Three quarks of masses 3, 5 and 5 with a Coulomb strength of 0.1

In the 3D continuum (ħ = 1), with no exchange symmetry imposed, H = p₁²/6 + p₂²/10 + p₃²/10 + Σ (rᵢⱼ − 1/(10rᵢⱼ)). Bound the lowest energy E at zero total momentum.

Final and intermediate bounds are rounded outwards (lower ones down, upper ones up), with their coefficients rounded in the safe direction. Gaps come from the printed numbers.

1. Sharing the kinetic energy. Each of these momenta is conjugate to its pair's separation, and is squared using p₁ + p₂ + p₃ = 0:
k₁₂ = 0.6p₁ − 0.4p₂, k₁₂² = 0.6p₁² + 0.4p₂² − 0.24p₃²
k₁₃ = 0.6p₁ − 0.4p₃, k₁₃² = 0.6p₁² − 0.24p₂² + 0.4p₃²
k₂₃ = p₂/2 − p₃/2, k₂₃² = −p₁²/4 + p₂²/2 + p₃²/2
The kinetic energy is at least 65k₁₂²/384 + 65k₁₃²/384 + 7k₂₃²/48, term by term:
p₁²: 0.6·(65/384) + 0.6·(65/384) − (1/4)(7/48) = 1/6
p₂²: 0.4·(65/384) − 0.24·(65/384) + (1/2)(7/48) = 0.1
p₃²: −0.24·(65/384) + 0.4·(65/384) + (1/2)(7/48) = 0.1

2. The pairs. H is at least the sum of three pair Hamiltonians, each its ak² plus its potential. If φu > 0 and Q = r(h − ε)(φu)/φ ≥ 0, then h ≥ ε, by Barta's inequality. The polynomial u is the series solution of Q = 0, cut off and rounded down.
As 65/384 ≥ 1/5.91, pairs 12 and 13 are each at least h/5.91, with h = −∇² − 0.591/r + 5.91r.
ε = 6.51, φ = exp(−3.6r): Q = −ru″ − (2 − 7.2r)u′ + (6.609 − 19.47r + 5.91r²)u.
Then u = 1 + 3.30r + 4.34r² + 2.73r³ gives Q ≥ 0.009 + 0.0597r + 0.07806r² + 12.01r³ − 27.51r⁴ + 16.13r⁵ ≥ 0, as 27.51² ≤ 4·12.01·16.13.
As 7/48 ≥ 1/6.86, pair 23 is at least h/6.86, with h = −∇² − 0.686/r + 6.86r.
ε = 7.07, φ = exp(−3.7r): Q = −ru″ − (2 − 7.4r)u′ + (6.714 − 20.76r + 6.86r²)u.
Then u = 1 + 3.35r + 4.42r² + 2.70r³ gives Q ≥ 0.014 + 0.0019r + 0.00588r² + 9.289r³ − 25.74r⁴ + 18.52r⁵ ≥ 0, as 25.74² ≤ 4·9.289·18.52.
So E ≥ 6.51/5.91 + 6.51/5.91 + 7.07/6.86 ≥ 3.233.

3. A Gaussian. Take ψ = exp(−(2r₁₂² + 2r₁₃² + 3r₂₃²)/2), and read its coefficients as conductances, with Laplacian
L = [4, −2, −2; −2, 5, −3; −2, −3, 5].
With node 3 grounded, its inverse is [5, 2; 2, 4]/16.
The resistances Rᵢⱼ are 5 (12), 5 (13) and 4 (23), over 16. Each component of rᵢⱼ has the variance Rᵢⱼ/2, so ⟨r⟩ = 2√(R/π) and ⟨1/r⟩ = 2/√(πR), while ⟨pᵢ²⟩ = 3Lᵢᵢ/2. The kinetic energy is (3/4)(4/3 + 5/5 + 5/5) = 5/2, Σ⟨1/r⟩ = 2√(16/π)·(1/√5 + 1/√5 + 1/√4) ≥ 6.2937, and Σ⟨r⟩ = 2(√5 + √5 + √4)/√(16π) ≤ 1.8258.

4. The upper bound. Stretching that state by t gives ⟨H⟩ ≤ 5/(2t²) + 1.8258t − 0.62937/t. At t = 1.3, E ≤ 3.369.

Result: 3.233 ≤ E ≤ 3.369. The gap is 9.2% of the trial state's kinetic energy, (5/2)/1.3² ≈ 1.48. Exact pair levels, which guided each ε, would give 3.338, and a basis of Gaussians gives 3.348 (both uncertified).

Second case. With no exchange symmetry imposed, H = p₁²/6 + p₂²/10 + p₃²/10 + Σ (rᵢⱼ − 0.4/rᵢⱼ).

1. Sharing the kinetic energy. As in the last case.

2. The pairs.
As 65/384 ≥ 1/5.91, pairs 12 and 13 are each at least h/5.91, with h = −∇² − 2.364/r + 5.91r.
ε = 3.34, φ = exp(−4r): Q = −ru″ − (2 − 8r)u′ + (5.636 − 19.34r + 5.91r²)u.
Then u = 1 + 2.81r + 3.16r² + 1.66r³ gives Q ≥ 0.016 + 0.01716r + 0.01436r² + 4.688r³ − 13.43r⁴ + 9.810r⁵ ≥ 0, as 13.43² ≤ 4·4.688·9.810.
As 7/48 ≥ 1/6.86, pair 23 is at least h/6.86, with h = −∇² − 2.744/r + 6.86r.
ε = 3.02, φ = exp(−3.7r): Q = −ru″ − (2 − 7.4r)u′ + (4.656 − 16.71r + 6.86r²)u.
Then u = 1 + 2.328r + 1.892r² gives Q ≥ 0.004368r + 4.7698r² − 15.646r³ + 12.979r⁴ ≥ 0, as 15.646² ≤ 4·4.7698·12.979.
So E ≥ 3.34/5.91 + 3.34/5.91 + 3.02/6.86 ≥ 1.570.

3. A Gaussian. As in the last case.

4. The upper bound. Stretching that state by t gives ⟨H⟩ ≤ 5/(2t²) + 1.8258t − 2.5174/t. At t = 1.08, E ≤ 1.785.

Result: 1.570 ≤ E ≤ 1.785. The gap is 10.0% of the trial state's kinetic energy, (5/2)/1.08² ≈ 2.14. Exact pair levels would give 1.646, and a basis of Gaussians gives 1.688 (both uncertified).